Raising a lower bound a few Pauli strings at a time: 8 electrons in 8 orbitals of propadienone with its C1–C2 bond stretched to 1.50 Å

Propadienone (C₃H₂O, SMILES C=C=C=O, with its heavy atoms numbered from the left), with its C1–C2 bond stretched from 1.31 to 1.50 Å. It lies in the xy plane. Bond lengths in Å: C2–C3 1.27; C3–O 1.17. We keep 8 electrons in 8 delocalized RHF/6-31G* orbitals, named by their main parts, and freeze the other 20. Filled in the mean field: 1 = σ(C2–C3), 2 = πz(C3–O) + πz(C1–C2), 3 = π(C2–C3), 4 = πz(C3–O) − πz(C1–C2). Empty: 5 = πz*(C1–C2) − πz*(C3–O), 6 = π*(C2–C3–O), 7 = πz*(C1–C2) + πz*(C3–O), 8 = σ*(C2–C3).

We keep only the states in which each of the orbital pairs (1, 8), (2, 7), (3, 6) and (4, 5) holds one up and one down electron. Each electron is then a qubit, which is 0 in the first orbital of its pair and 1 in the second. Qubits 1, 2, 3 and 4 are the pairs' up electrons, and 5, 6, 7 and 8 their down electrons. Leaving out states can only raise the energy, so a lower bound for these qubits is not one for the whole active space. In Pauli strings, with rounded coefficients in millihartree and without its constant or any very small terms, H is defined as the average of this sum and its image under the exchange of qubits 1 ↔ 5, 2 ↔ 6, 3 ↔ 7 and 4 ↔ 8:
−66 X1 − 1527 Z1 + 53 X2 − 634 Z2 − 13 X3 − 404 Z3 − 42 X4 − 182 Z4 − 51 X1X2 − 39 X1Z2 + 12 Y1Y2 + 3 Z1X2 − 6 Z1Z2 + 118 X1X3 + 33 X1Z3 − 23 Y1Y3 − 2 Z1X3 − 21 Z1Z3 − 15 X1X4 + 29 X1Z4 + 5 Y1Y4 − 11 Z1X4 + 140 X1X5 − 12 X1Z5 + 15 Z1Z5 − 92 X1X6 − 41 X1Z6 + 4 Z1X6 + 7 Z1Z6 + 194 X1X7 + 51 X1Z7 − 14 Z1X7 + 10 Z1Z7 − 2 X1X8 + 45 X1Z8 + 5 Z1X8 − 3 Z1Z8 − 58 X2X3 + 2 X2Z3 + 2 Y2Y3 − 59 Z2X3 − 32 Z2Z3 + 63 X2X4 + 11 X2Z4 + 19 Y2Y4 + 23 Z2X4 − 38 Z2Z4 + 75 X2X6 − 53 X2Z6 + 50 Z2Z6 − 73 X2X7 − 63 Z2X7 − 32 Z2Z7 − 28 X2X8 − 20 X2Z8 + 40 Z2X8 − 17 Z2Z8 − 33 X3X4 + 39 X3Z4 − 18 Z3X4 + 12 Z3Z4 + 122 X3X7 + 65 X3Z7 + 19 Z3Z7 − 28 X3X8 + 46 X3Z8 − 15 Z3X8 + 14 Z3Z8 + 108 X4X8 + 18 X4Z8 + 12 Z4Z8

E₀ is the lowest eigenvalue of this H. Its energy is linear in the moments, the expectation values of Pauli strings. As H is real, we can take the state to be real, so that strings with an odd number of Y's have moment zero. We also average the state over the exchange, so that a string and its image have the same moment. Minimizing ⟨H⟩ over all values of the moments that meet a chosen set of necessary conditions is a semidefinite program, and gives a lower bound (the moment or sum-of-squares hierarchy, or bootstrap).

The conditions that we impose are:
- Box bounds: every moment is within ±1.
- The square O†O has ⟨O†O⟩ ≥ 0 for every real combination O of the operators in a chosen basis, so that their moment matrix ⟨A†B⟩ is positive semidefinite. The basis can hold 1 and any string on one or two qubits, times i if it has an odd number of Y's. Products follow from X² = Y² = Z² = 1, XY = iZ, YZ = iX and ZX = iY. A moment enters the program when it first appears in H or in a condition, so a larger basis can bring new unknowns. So we test a candidate on the known part of its matrix, leaving out the operators whose products with it are new moments.

This H is small enough to diagonalize, so we do that first. To make a trial state, we take the main kets of the exact lowest state, and optimize and round their amplitudes. This trial state, which we don't normalize, gives an upper bound. Its kets give the qubits in order, with Z = 1 on 0 and Z = −1 on 1.
ψ = 100|00000000⟩ − 25|00010001⟩ − 12|00100010⟩ − 5|01000100⟩ − 4|01010000⟩ − 4|10001000⟩ − 4|00101000⟩ + 4|00010100⟩ − 4|10000010⟩ + 4|01000001⟩ − 4|00000101⟩ + 3|00110011⟩ − 2|10100000⟩ + 2|00110000⟩ + 2|01001000⟩ + 2|10000100⟩ + 2|00100100⟩ + 2|01000010⟩ − 2|00001010⟩ + 2|00000011⟩ + |11000000⟩ + |01100000⟩ + |00001100⟩ + |10101010⟩ + |00000110⟩ + |01100110⟩ − |00110001⟩ + |10011001⟩ + |00111001⟩ + |01010101⟩ − |00010011⟩ + |10010011⟩
Its energy is U ≈ −2826.392, and its correlation energy, counted from its first ket, is 69. By the gap we mean U minus the lower bound, and by a gain or loss a rise or fall of the lower bound. We also use E₀ to judge our progress and decide when to stop.

We start with these operators in the basis:
Basis: 1
The bound is then −5231.

At each step we look for single operators or small groups that would rule out the current minimizer, and shortlist them, mainly by cheap estimates that use ψ. We try each candidate by solving again, and keep the one that raises the bound most per operator. Those that we show or work through are picked afterwards: the winner, and a sample that favours large gains and violations. Choices are made before rounding, and ties or very near ties are broken arbitrarily. Gains, losses and computed bounds follow from the rounded gaps, so a very small gain or loss shows as zero. Moments, matrix entries, weights and other diagnostics are each rounded from unrounded values, so they can disagree in the last digits, or show as zero when small. Numbers are computed in floating point unless they are called proved. Proved bounds are rounded outwards, and the windows between them come from the printed numbers, as do percentages. By the minimizer we mean the optimal moments, taken near their analytic centre if they aren't unique.

The dual solution is a certificate: it writes ⟨H⟩ as the bound plus nonnegative terms, such as weighted squares. A term's slack is its value in ψ, so the slacks add up to the gap and show where the bound, or ψ, falls short. In a tight certificate, an operator's square can therefore have a large weight only if the operator nearly annihilates ψ. A certificate's split into squares isn't unique, so squares that we quote in different places can come from different splits.

Step 1. The gap is 2405. We try 12 candidates, and show 7.
Terms with most slack, taking at most one from each block: 194(1 + ⟨X1X7⟩) has 180; 140(1 + ⟨X1X5⟩) has 129.
The off-diagonal moments that lower the minimizer's energy most, relative to ψ, are ⟨X1X7⟩ = −1 (−0.07 in ψ; coefficient 194 in ⟨H⟩, counting every term with this moment), ⟨X1X5⟩ = −1 (−0.08 in ψ; coefficient 140 in ⟨H⟩), ⟨X1X3⟩ = −1 (−0.02 in ψ; coefficient 118 in ⟨H⟩) and ⟨X3X7⟩ = −1 (−0.23 in ψ; coefficient 122 in ⟨H⟩).
Gains from some candidates: X1, X2 and X5 → 193; X1, X1X2 and X1X5 → 193; X4, Z2X4 and X4Z6 → 184; X1X5 and X3X5 → 213; X1Z8, X2Z8 and X5Z8 → 160; Z2X5, X3X5 and X5Z6 → 196; Z2X6, X6Z7 and X6Z8 → 38.
A larger group can help where its members can't. So when progress is slow, we may also add many of a block's operators at once, and repeatedly drop those that the certificate needs least. Of the groups along the way that are small enough for one step (never over 14) and keep over 15% of the gain that the pruning starts with, we take the one that gains most per operator. Blocks that lack fewer than four operators are left out. A dash means that the operators added gain too little to be worth pruning, or that pruning left no such group. The pruning starts from only 40 of the missing operators.
missing operators | group left by pruning | its gain | per operator
276 | Z1, X1X2, X1X5, X1X7 | 516 | 129
We keep Z1, X1X2, X1X5 and X1X7.

In tables, O combines the new operators, and perhaps some already in the basis, so that its square has a negative average at the minimizer.

Steps 2 and 3, showing only what we keep:
step | gap | add | O | ⟨O†O⟩ | in ψ | gain
2 | 1889 | X1, X1Z3, X1Z6 | X1Z3 + 0.9 X1X5 + 0.9 X1X7 − 0.7 X1 − 0.7 X1Z6 | −8.1 | 1.8 | 466
3 | 1423 | X1X3 | X1X3 − 0.9 X1X2 + 0.9 X1X7 + 0.7 X1X5 | −2.5 | 2.5 | 175

Step 4. The gap is 1248. We try 29 candidates, and show 7.
(a) The minimizer has ⟨X3Z4⟩ = −1 (0.00 in ψ; coefficient 39 in ⟨H⟩), ⟨X3Z8⟩ = −1 (0.00 in ψ; coefficient 46 in ⟨H⟩) and ⟨X3X7⟩ = −1.00 (−0.23 in ψ; coefficient 122 in ⟨H⟩). For O = X1X3 + X1X7 + X1Z8,
⟨O†O⟩ = 3 + 2⟨X3X7⟩ + 2⟨X3Z8⟩ + 2⟨X3Z4⟩ = 3.00 − 2.00 − 2.00 − 2.00 = −3.00, against 2.5 in ψ.
Adding X1Z8 would constrain ⟨X3Z8⟩, ⟨X1Z8⟩, ⟨X3Z4⟩, ⟨X1Z4⟩ and 4 more, whose box-bound terms have slack 46 + 45 + 39 + 29 + 73 = 232. It gains 203.
(b) For O = X1X3 + X1Z4 + X1X7,
⟨O†O⟩ = 3 + 2⟨X3Z4⟩ + 2⟨X3X7⟩ + 2⟨X3Z8⟩ = 3.00 − 2.00 − 2.00 − 2.00 = −3.00, against 2.5 in ψ.
Adding X1Z4 would constrain ⟨X3Z8⟩, ⟨X1Z8⟩, ⟨X3Z4⟩, ⟨X1Z4⟩ and 4 more, whose box-bound terms have slack 46 + 45 + 39 + 29 + 58 = 217. It gains 181.
Gains from other candidates: Z5 → 40; iX1Y3 → 97; X1X4 → 165; X1X6 → 75; X2X6 → 33.
We keep X1Z8. To see why X1Z8 and X1 go together, note that X1Z8|00000000⟩ = X1|00000000⟩. So this ket of ψ is annihilated by X1Z8 − X1. Its square averages to 0.25 in ψ, against 1.0 for X1Z8 alone. The new certificate has X1Z8 in the square of X1Z8 − 0.85 X1 + 0.22 X1X3 + 0.21 + …, with weight 107, and its cross terms with X1Z8 supply all of the coefficient 45 of ⟨X1Z8⟩ in ⟨H⟩.

Step 5. The gap is 1045. We try 29 candidates, and show 10.
Terms with most slack: the square of X1X7 + 0.89 X1X3 + 0.83 X1X5 − 0.78 X1X2 + … with weight 57 has 141; 50(1 + ⟨Z2Z6⟩) has 99; 75(1 + ⟨X2X6⟩) has 67.
Off the diagonal, the energy is lowered most by ⟨X3X7⟩ = −0.99 (−0.23 in ψ; coefficient 122 in ⟨H⟩), ⟨X1X6⟩ = 0.99 (0.03 in ψ; coefficient −92 in ⟨H⟩), ⟨X2X6⟩ = −1 (−0.10 in ψ; coefficient 75 in ⟨H⟩) and ⟨X4X8⟩ = −1 (−0.47 in ψ; coefficient 108 in ⟨H⟩).
The minimizer has ⟨X4⟩ = 1 (0.00 in ψ; coefficient −42 in ⟨H⟩), ⟨X4Z8⟩ = −1 (0.00 in ψ; coefficient 18 in ⟨H⟩) and ⟨Z4⟩ = 1.00. For O = X1 − X1X4 − X1Z8,
⟨O†O⟩ = 3 − 2⟨X4⟩ − 2⟨Z4⟩ + 2⟨X4Z8⟩ = 3.00 − 2.00 − 2.00 − 2.00 = −3.00, against 1.2 in ψ.
Adding X1X4 would constrain ⟨X2X4⟩, ⟨X4⟩, ⟨Z2X8⟩, ⟨X3X4⟩ and 5 more, whose box-bound terms have slack 57 + 42 + 40 + 32 + 81 = 252. It gains 186.
Other candidates:
add | O | ⟨O†O⟩ | in ψ | gain
iY1 | iY1 + 0.8 X1Z3 − 0.8 X1Z6 + 0.5 X1X5 | −3.1 | 1.3 | 47
Z2, Z2X8 | Z2 − Z2X8 − 1 | −3.0 | 1.0 | 81
Z7 | Z1 + Z7 − 1 | −3.0 | 1.0 | 20
X1Z2 | X1Z2 + X1Z6 − X1Z8 | −3.0 | 1.5 | 106
X1X8 | X1 − X1Z6 − X1X8 | −3.0 | 1.0 | 145
iX1Y8 | X1Z8 − 0.7 X1 − 0.7 iX1Y8 | −0.82 | 0.75 | 38
X2X6 | X2X6 − 0.7 X1X2 + 0.7 | −0.74 | 1.8 | 34
Z3X6 | X1Z3 − 0.7 X1Z6 − 0.7 Z3X6 | −0.76 | 0.60 | 38
X3X8, X4X8 | X3X8 − X4X8 − 1 | −3.0 | 2.0 | 56
We keep X1X4.

Step 6. The gap is 859. We try 30 candidates, and show 8.
The minimizer has ⟨Z2Z6⟩ = −1 (0.98 in ψ), ⟨Z2Z4⟩ = 0.99 and ⟨Z2Z8⟩ = 1. For O = X1Z2 + X1Z6 − X1Z8,
⟨O†O⟩ = 3 + 2⟨Z2Z6⟩ − 2⟨Z2Z8⟩ − 2⟨Z2Z4⟩ = 3.00 − 2.00 − 2.00 − 1.98 = −2.98, against 1.5 in ψ.
Adding X1Z2 would constrain ⟨Z2Z6⟩, ⟨Z2X4⟩, ⟨Z2Z8⟩ and ⟨Z2Z3⟩, whose box-bound terms have slack 99 + 23 + 2 + 1 = 125. It gains 129.
Other candidates:
add | O | ⟨O†O⟩ | in ψ | gain
iY1 | iY1 + 0.8 X1Z3 − 0.8 X1Z6 + 0.6 X1X5 | −3.3 | 1.5 | 57
Z2, Z2Z6 | Z2 − Z2Z6 − 1 | −2.9 | 1.0 | 99
Z5 | Z1 + Z5 − 1 | −3.0 | 1.0 | 41
iY6 | X1Z6 − 0.7 iY6 − 0.7 X1Z8 | −0.78 | 0.71 | 67
iX1Y2 | Z1 − iX1Y2 − 0.6 X1X2 − 0.6 | −1.7 | 0.31 | 135
iX1Y3 | Z1 + 0.7 iX1Y3 − 0.7 | −0.81 | 0.52 | 107
X1Z5 | X1Z5 − 0.9 X1Z6 + 0.8 X1Z3 + 0.6 X1X2 | −3.5 | 1.2 | 57
We keep iX1Y2. Note that iX1Y2|00000000⟩ = −X1X2|00000000⟩. So this ket of ψ is annihilated by iX1Y2 + X1X2. Its square averages to 0.025 in ψ, against 1.0 for iX1Y2 alone. The new certificate has iX1Y2 in the square of X1X2 + 0.94 iX1Y2 − 0.18 X1X5 − 0.14 X1X7 + …, with weight 244.

Step 7. The gap is 724. We try 29 candidates, and show 7.
Off the diagonal, the energy is lowered most by ⟨X3X7⟩ = −0.98 (−0.23 in ψ; coefficient 122 in ⟨H⟩), ⟨X2X6⟩ = −1 (−0.10 in ψ; coefficient 75 in ⟨H⟩), ⟨X4X8⟩ = −1 (−0.47 in ψ; coefficient 108 in ⟨H⟩) and ⟨X1X6⟩ = 0.34 (0.03 in ψ; coefficient −92 in ⟨H⟩).
The minimizer has ⟨Y2Y4⟩ = −1 (0.05 in ψ; coefficient 19 in ⟨H⟩), ⟨Y1Y4⟩ = −1 (0.00 in ψ; coefficient 5 in ⟨H⟩), ⟨Z4⟩ = 0.99 and ⟨Y1Y2⟩ = −0.03. For O = iX1Y4 − 0.6 Z1 + 0.6 iX1Y2 + 0.6 X1X4,
⟨O†O⟩ = 2.08 + 1.2⟨Y1Y4⟩ + 1.2⟨Y2Y4⟩ − 1.2⟨Z4⟩ + 0.72⟨Y1Y2⟩ = 2.08 − 1.20 − 1.20 − 1.19 − 0.02 = −1.53, against 1.1 in ψ.
Adding iX1Y4 would constrain ⟨Y2Y4⟩ and ⟨Y1Y4⟩, whose box-bound terms have slack 20 + 5 = 25. It gains 52.
Other candidates:
add | O | ⟨O†O⟩ | in ψ | gain
iY1 | iY1 + 0.8 X1Z3 − 0.8 X1Z6 + 0.6 X1X5 | −3.3 | 1.5 | 55
X1Z2 | X1Z2 + X1Z6 − X1Z8 | −2.9 | 1.5 | 125
iX1Y3 | iX1Y3 + 0.6 Z1 + 0.6 iX1Y2 + 0.6 X1X3 | −1.5 | 0.84 | 111
Y1Y3 | Y1Y3 + 0.6 X1X3 − 0.6 X1Z3 − 0.6 | −1.5 | 0.88 | 43
X1Z5 | X1Z5 − 0.8 X1X3 − 0.8 X1X7 − 0.5 X1 | −3.1 | 1.2 | 57
X1Z7 | X1 − X1Z7 − X1Z8 | −3.0 | 1.0 | 80
We keep X1Z2. Note that X1Z2|00000000⟩ = X1Z3|00000000⟩. So this ket of ψ is annihilated by X1Z2 − X1Z3. Its square averages to 0.092 in ψ, against 1.0 for X1Z2 alone. The new certificate has X1Z2 in the square of iX1Y2 + 0.95 X1X2 − 0.83 Z1 − 0.7 X1Z2 + 0.52 X1Z3 − 0.37 X1X4 + …, with weight 44, and its cross terms with X1Z2 supply all of the coefficient 23 of ⟨Z2X4⟩ in ⟨H⟩.

Step 8. The gap is 599. We try 29 candidates, and show 7.
Terms with most slack: the square of X1X7 + 0.98 X1X3 − 0.53 X1Z6 + 0.39 X1Z8 + … with weight 60 has 90; 75(1 + ⟨X2X6⟩) has 67.
The minimizer has ⟨X2Z4⟩ = −1 (0.00 in ψ; coefficient 11 in ⟨H⟩), ⟨X2⟩ = 0.08 and ⟨Z4⟩ = 0.99. For O = X1Z8 − 0.7 X1 + 0.7 X1X6,
⟨O†O⟩ = 1.98 − 1.4⟨Z4⟩ + 1.4⟨X2Z4⟩ − 0.98⟨X2⟩ = 1.98 − 1.39 − 1.40 − 0.08 = −0.89, against 0.75 in ψ.
Adding X1X6 would bring in the new moment ⟨X2Z7⟩, and constrain ⟨X2X6⟩, ⟨X2X8⟩ and ⟨X2Z4⟩, whose box-bound terms have slack 67 + 25 + 11 = 103. It gains 96.
Other candidates:
add | O | ⟨O†O⟩ | in ψ | gain
iY1 | iY1 + 0.9 X1X3 + 0.8 X1X7 + 0.6 X1Z8 | −3.5 | 1.4 | 65
iX1Y3 | iX1Y3 + 0.6 Z1 + 0.6 iX1Y2 + 0.6 X1X3 | −1.5 | 0.84 | 116
X1Z5 | X1Z5 − 0.9 X1Z6 + 0.8 X1Z2 − 0.6 X1X3 | −3.5 | 1.2 | 68
iY1Z5 | iY1Z5 − 0.7 X1 − 0.7 Z1 | −0.82 | 3.4 | 13
Z1Z6 | Z1 − Z1Z6 − 1 | −2.9 | 1.0 | 14
X1Z7 | X1 − X1Z7 − X1Z8 | −3.0 | 1.0 | 90
We keep iX1Y3. Note that iX1Y3|00000000⟩ = −X1X3|00000000⟩. So this ket of ψ is annihilated by iX1Y3 + X1X3. Its square averages to 0.068 in ψ, against 1.0 for iX1Y3 alone. The new certificate has iX1Y3 in the square of X1X3 + 0.98 iX1Y3 + 0.59 X1Z3 − 0.45 X1 + …, with weight 161.

Step 9. The gap is 483. We try 29 candidates, and show 7.
(a) The minimizer has ⟨X2Z4⟩ = −1 (0.00 in ψ; coefficient 11 in ⟨H⟩), ⟨X2X6⟩ = −1 (−0.10 in ψ; coefficient 75 in ⟨H⟩), ⟨X2⟩ = 0.08, ⟨Z4⟩ = 0.99 and ⟨X2Z8⟩ = 0.07. For O = X1X6 + X1Z8 − 0.7 X1 + 0.6 X1X2,
⟨O†O⟩ = 2.85 + 2⟨X2Z4⟩ − 2.24⟨X2⟩ + 1.2⟨X2X6⟩ − 1.4⟨Z4⟩ + 1.2⟨X2Z8⟩ = 2.85 − 2.00 − 0.18 − 1.20 − 1.39 + 0.08 = −1.84, against 1.5 in ψ.
Adding X1X6 would bring in the new moment ⟨X2Z7⟩, and constrain ⟨X2X6⟩, ⟨X2X8⟩ and ⟨X2Z4⟩, whose box-bound terms have slack 67 + 25 + 11 = 103. It gains 96.
(b) The minimizer has ⟨Z3Z4⟩ = −1 (0.85 in ψ) and ⟨Z3⟩ = 0.94. For O = X1 − X1Z7 − X1Z8,
⟨O†O⟩ = 3 − 2⟨Z3⟩ − 2⟨Z4⟩ + 2⟨Z3Z4⟩ = 3.00 − 1.88 − 1.98 − 2.00 = −2.86, against 1.0 in ψ.
Adding X1Z7 would bring in the new moment ⟨X2Z7⟩, and constrain ⟨Z3Z7⟩, ⟨Z3Z4⟩ and ⟨Z3X8⟩, whose box-bound terms have slack 38 + 22 + 15 = 75. It gains 91.
Gains from other candidates: iY1 → 62; Z5 → 40; Z7 → 19; X1Z5 → 67; Z1Z6 → 13.
We keep X1X6. The new certificate has X1X6 in the square of X1X2 + 0.98 iX1Y2 + 0.58 X1X6 − 0.89 + …, with weight 65, and its cross terms with X1X6 supply all of the coefficient 75 of ⟨X2X6⟩ in ⟨H⟩.

Step 10. The gap is 387. We try 30 candidates, and show 6.
Off the diagonal, the energy is lowered most by ⟨X4X8⟩ = −1 (−0.47 in ψ; coefficient 108 in ⟨H⟩), ⟨X2X8⟩ = 0.82 (0.10 in ψ; coefficient −28 in ⟨H⟩), ⟨Y2Y4⟩ = −1 (0.05 in ψ; coefficient 19 in ⟨H⟩) and ⟨Z2X8⟩ = −0.47 (0.00 in ψ; coefficient 40 in ⟨H⟩).
add | O | ⟨O†O⟩ | in ψ | gain
iY1 | iY1 + 0.9 X1X4 − 0.7 X1X6 + 0.6 X1Z8 | −3.3 | 1.5 | 63
Z3, Z3Z5 | Z3 − Z3Z5 − 1 | −2.9 | 1.0 | 31
X7 | Z1 − 0.7 X7 − 0.7 | −0.85 | 0.59 | 13
Z1X2, Z1Z5 | Z1X2 + Z1Z5 + 1 | −3.0 | 5.0 | 37
X1Z5 | X1 − X1Z5 − 0.6 X1Z2 − 0.6 X1Z3 | −3.3 | 1.4 | 71
X1Z7 | X1 − X1Z7 − X1Z8 | −2.8 | 1.0 | 87
We keep X1Z7. Note that X1Z7|00000000⟩ = X1|00000000⟩. So this ket of ψ is annihilated by X1Z7 − X1. Its square averages to 0.068 in ψ, against 1.0 for X1Z7 alone. The new certificate has X1Z7 in the square of X1X3 − 0.98 Z1 − 0.46 X1 + 0.42 X1Z7 + 1.05 + …, with weight 49.

Step 11. The gap is 300. We try 30 candidates, and show 7.
Terms with most slack: 108(1 + ⟨X4X8⟩) has 57; the square of X1Z6 + 0.98 X1X4 − 0.82 X1X6 + 0.71 X1Z2 + … with weight 23 has 41.
add | O | ⟨O†O⟩ | in ψ | gain
iY1 | iY1 + 0.7 X1X4 + 0.7 X1Z8 − 0.6 X1X6 − 0.6 X1Z6 | −4.1 | 1.8 | 79
Z4, Z8 | Z4 + Z8 − 1 | −2.9 | 1.5 | 22
iX1Y4 | iX1Y4 − 0.6 Z1 + 0.6 iX1Y2 + 0.6 X1X4 | −1.5 | 1.1 | 58
X1Z5 | X1 − X1Z5 − 0.6 X1Z2 − 0.6 X1Z3 | −3.3 | 1.4 | 72
iY1X5 | iY1X5 + 0.7 X1 + 0.7 X1X5 | −0.80 | 0.59 | 10
iY1Z7 | X1 − X1Z7 − iY1Z7 | −2.9 | 1.0 | 19
Z3Z4, Z3Z8 | Z3Z4 + Z3Z8 − 1 | −2.7 | 1.6 | 20
We keep iY1. The new certificate has iY1 in the square of iY1 + 0.89 X1 − 0.72 Z1 + 0.1 X1X7 + …, with weight 72, and its cross terms with iY1 supply all of the coefficient −14 of ⟨Z1X7⟩ in ⟨H⟩.

Step 12. The gap is 221.1. We try 30 candidates, and show 9.
Terms with most slack: 108(1 + ⟨X4X8⟩) has 57; the square of X1X4 + 0.97 X1Z6 − 0.9 X1 − 0.8 X1X6 + … with weight 24 has 41.
Off the diagonal, the energy is lowered most by ⟨X4X8⟩ = −1 (−0.47 in ψ; coefficient 108 in ⟨H⟩), ⟨X2X8⟩ = 0.93 (0.10 in ψ; coefficient −28 in ⟨H⟩) and ⟨Y2Y4⟩ = −1 (0.05 in ψ; coefficient 19 in ⟨H⟩).
add | O | ⟨O†O⟩ | in ψ | gain
Z4, iY4X8 | Z4 + 0.7 iY4X8 − 0.7 | −0.78 | 0.092 | 61.7
iX1Y4 | iX1Y4 − 0.6 Z1 + 0.6 iX1Y2 + 0.6 X1X4 | −1.5 | 1.1 | 58.7
X1Z4 | X1 − X1Z4 − X1Z8 | −2.9 | 1.5 | 30.2
X1Z5 | X1 + iY1 − X1Z5 | −3.0 | 1.0 | 35.4
iY1Z5 | X1 + iY1 − iY1Z5 | −3.0 | 1.0 | 30.0
Z1Z5 | Z1 − Z1Z5 − 1 | −3.0 | 1.0 | 29.7
Y1Y6 | X1X6 − 0.7 X1X4 + 0.7 Y1Y6 | −0.62 | 0.47 | 21.7
iX1Y7 | X1X7 − 0.9 X1X4 + 0.8 iX1Y7 + 0.7 X1X6 | −0.39 | 1.3 | 4.0
Y1Y8 | X1Z8 − 0.7 X1 + 0.7 Y1Y8 | −0.78 | 0.75 | 5.0
We keep iX1Y4. The new certificate has iX1Y4 in the square of X1X4 + 0.91 iX1Y4 − 0.39 X1 + 0.16 iX1Y2 + …, with weight 65, and its cross terms with iX1Y4 supply all of the coefficient 19 of ⟨Y2Y4⟩ in ⟨H⟩.

Step 13. The gap is 162.4. We try 29 candidates, and show 11.
Terms with most slack: 108(1 + ⟨X4X8⟩) has 57; 15(1 + ⟨Z1Z5⟩) has 30.
(a) The minimizer has ⟨Z1Z5⟩ = −1 (0.99 in ψ) and ⟨Z1⟩ = 0.99. For O = X1 + iY1 − X1Z5,
⟨O†O⟩ = 3 − 4⟨Z1⟩ + 2⟨Z1Z5⟩ = 3.00 − 3.96 − 2.00 = −2.96, against 1.0 in ψ.
Adding X1Z5 would bring in the new moment ⟨Z1Z4⟩, and constrain ⟨Z1Z5⟩ and ⟨Z1X8⟩, whose box-bound terms have slack 30 + 5 = 35. It gains 34.9.
(b) The minimizer has ⟨Z1X8⟩ = −1 (0.00 in ψ; coefficient 5 in ⟨H⟩), ⟨X4X8⟩ = −1 (−0.47 in ψ; coefficient 108 in ⟨H⟩), ⟨X4⟩ = 0.04 and ⟨Z1X4⟩ = 0.07. For O = iY1 − X1X8 + 0.6 X1 − 0.6 X1X4,
⟨O†O⟩ = 2.72 + 2⟨Z1X8⟩ − 1.2⟨Z1⟩ + 1.2⟨Z1X4⟩ − 1.92⟨X4⟩ + 1.2⟨X4X8⟩ = 2.72 − 2.00 − 1.19 + 0.08 − 0.08 − 1.20 = −1.67, against 1.0 in ψ.
Adding X1X8 would constrain ⟨X4X8⟩ and ⟨Z1X8⟩, whose box-bound terms have slack 57 + 5 = 62. It gains 79.6.
Gains from other candidates: Z4, Z8 and X4X8 → 71.6; Z4 and iY4X8 → 47.2; Z5 → 29.7; Z8 and iX4Y8 → 45.7; X1Z4 → 33.7; Z1Z5 → 29.7; Y1Y7 → 2.9; Y1Y8 → 4.9; Z2Z4 → 0.8.
We keep X1X8.

Step 14. The gap is 82.8. We try 29 candidates, and show 10.
(a) The minimizer has ⟨Z4Z8⟩ = −1 (0.99 in ψ) and ⟨Z4⟩ = 0.80. For O = X1Z4 + X1Z8 − 0.9 X1,
⟨O†O⟩ = 2.81 + 2⟨Z4Z8⟩ − 3.6⟨Z4⟩ = 2.81 − 2.00 − 2.88 = −2.07, against 1.6 in ψ.
Adding X1Z4 would bring in the new moment ⟨Z1Z4⟩, and constrain ⟨Z4Z8⟩, whose box-bound term has slack 24. It gains 34.4.
(b) The minimizer has ⟨Z1Z5⟩ = −1 (0.99 in ψ) and ⟨Z1⟩ = 0.99. For O = X1 + iY1 − X1Z5,
⟨O†O⟩ = 3 − 4⟨Z1⟩ + 2⟨Z1Z5⟩ = 3.00 − 3.96 − 2.00 = −2.96, against 1.0 in ψ.
Adding X1Z5 would bring in the new moment ⟨Z1Z4⟩, and constrain ⟨Z1Z5⟩, whose box-bound term has slack 30. It gains 30.2.
Gains from other candidates: iY4 → 2.5; Z5 → 29.6; iY1Z4 → 2.0; iX1Y5 → 3.5; iY1Z5 → 30.0; Z1Z5 → 29.7; iX1Y7 → 4.4; Y1Y8 → 0.9.
We keep X1Z4.

Step 15. The gap is 48.4. We try 29 candidates, and show 12.
Terms with most slack: 15(1 + ⟨Z1Z5⟩) has 30; the square of Z1 − 0.97 X1X3 − 0.87 iX1Y3 − 1.06 + … with weight 54 has 7.
(a) The minimizer has ⟨Z1Z5⟩ = −1 (0.99 in ψ) and ⟨Z1⟩ = 0.99. For O = X1 + iY1 − X1Z5,
⟨O†O⟩ = 3 − 4⟨Z1⟩ + 2⟨Z1Z5⟩ = 3.00 − 3.96 − 2.00 = −2.96, against 1.0 in ψ.
Adding X1Z5 would constrain ⟨Z1Z5⟩, whose box-bound term has slack 29.9. It gains 30.5.
(b) For O = Z1 + Z5 − Z1Z5 − 1,
⟨O†O⟩ = 4 + 4⟨Z1Z5⟩ − 8⟨Z1⟩ = 4.00 − 4.00 − 7.92 = −7.92, against 0.03 in ψ.
Adding Z5 and Z1Z5 would bring in 16 new moments, and constrain ⟨Z1Z5⟩, whose box-bound term has slack 29.9. They gain 29.8, and separately they gain 29.7 and 29.5.
Gains from other candidates: Z5 → 29.7; iY1X4 → 0.7; Y1Y4 → 1.1; iY1Z4 → 0.3; iX1Y5 and iY1X5 → 29.9; iX1Y5, iY1X5 and Y1Y5 → 30.0; iX1Y5 and Y1Y5 → 29.9; iY1X5 and Y1Y5 → 29.8; iY1Z5 → 30.0; Z1Z5 → 29.5.
We keep X1Z5.

Steps 16 to 20, showing only what we keep:
step | gap | add | O | ⟨O†O⟩ | in ψ | gain
16 | 17.90 | iY1Z7 | X1 + iY1 − X1Z7 − iY1Z7 | −0.18 | 0.026 | 1.37
17 | 16.53 | iY4, Z2X8, Z4X8 | Z4X8 − 0.9 Z2X8 + 0.5 iY4 | −0.18 | 0.022 | 1.23
18 | 15.30 | Z2X4, X4Z8 | Z2X4 + 0.6 iY4 + 0.5 Z2X8 − 0.5 X4Z8 | −0.25 | 0.066 | 3.84
19 | 11.46 | Z1Z2 | Z1Z2 + 0.9 Z1 − 0.2 X1X5 − 0.2 X1X7 − 1.9 | −0.033 | 0.048 | 0.43
20 | 11.03 | X4, X8, Z1Z8 | X4 + 0.5 iY4 + 0.5 X8 − 0.5 X4Z8 + 0.1 Z1Z8 | −0.048 | 0.029 | 1.00

At steps 17 and 19 we also tried adding many operators at once and pruning them, but got no better small group. With 30 operators added, the bound is −2836.42 and the gap is 10.03. We stop here to keep the program small.

To see which of the first 18 choices still matter, we take each out of the final basis in turn:
operators | gain when added | loss if removed now
Z1, X1X2, X1X5, X1X7 | 516 | 723
X1, X1Z3, X1Z6 | 466 | 183.3
X1X3 | 175 | 222.8
X1Z8 | 203 | 19.40
X1X4 | 186 | 65.1
iX1Y2 | 135 | 133.4
X1Z2 | 125 | 104.9
iX1Y3 | 116 | 122.8
X1X6 | 96 | 75.4
X1Z7 | 87 | 43.0
iY1 | 79 | 30.9
iX1Y4 | 58.7 | 23.5
X1X8 | 79.6 | 18.19
X1Z4 | 34.4 | 14.06
X1Z5 | 30.5 | 30.3
iY1Z7 | 1.37 | 1.28
iY4, Z2X8, Z4X8 | 1.23 | 6.43
Z2X4, X4Z8 | 3.84 | 4.66

The sum-of-squares certificate for the conditions that we chose, rounded to rational numbers and verified in exact arithmetic, proves E₀ ≥ −2836.43. These are some of its main squares:
weight | operator | slack
717 | Z1 − 0.1 X1X7 − 0.09 X1X5 − 1.02 + … | 1.2
271 | X1X2 + 0.97 iX1Y2 + 0.24 X1 − 0.18 X1Z2 + … | 1.8
199 | X1X3 + 0.95 iX1Y3 + 0.28 X1X7 + 0.16 X1Z3 + … | 2.6
73 | X1 − 0.39 X1Z2 − 0.39 X1Z6 + 0.25 iY1 + … | 1.0
61 | X1X4 + 0.86 iX1Y4 + 0.47 X1X8 + 0.23 iY1 + … | 0.6
24 | X4 + 0.59 X8 − 0.56 X4Z8 + 0.55 iY4 + … | 0.3

With the trial state, we have proved −2836.43 ≤ E₀ ≤ −2826.39, a window of 10.04, or 15% of ψ's correlation energy. Our earlier diagonalization gave E₀ ≈ −2828.82, so the lower bound is off by 7.61 and the upper by 2.43.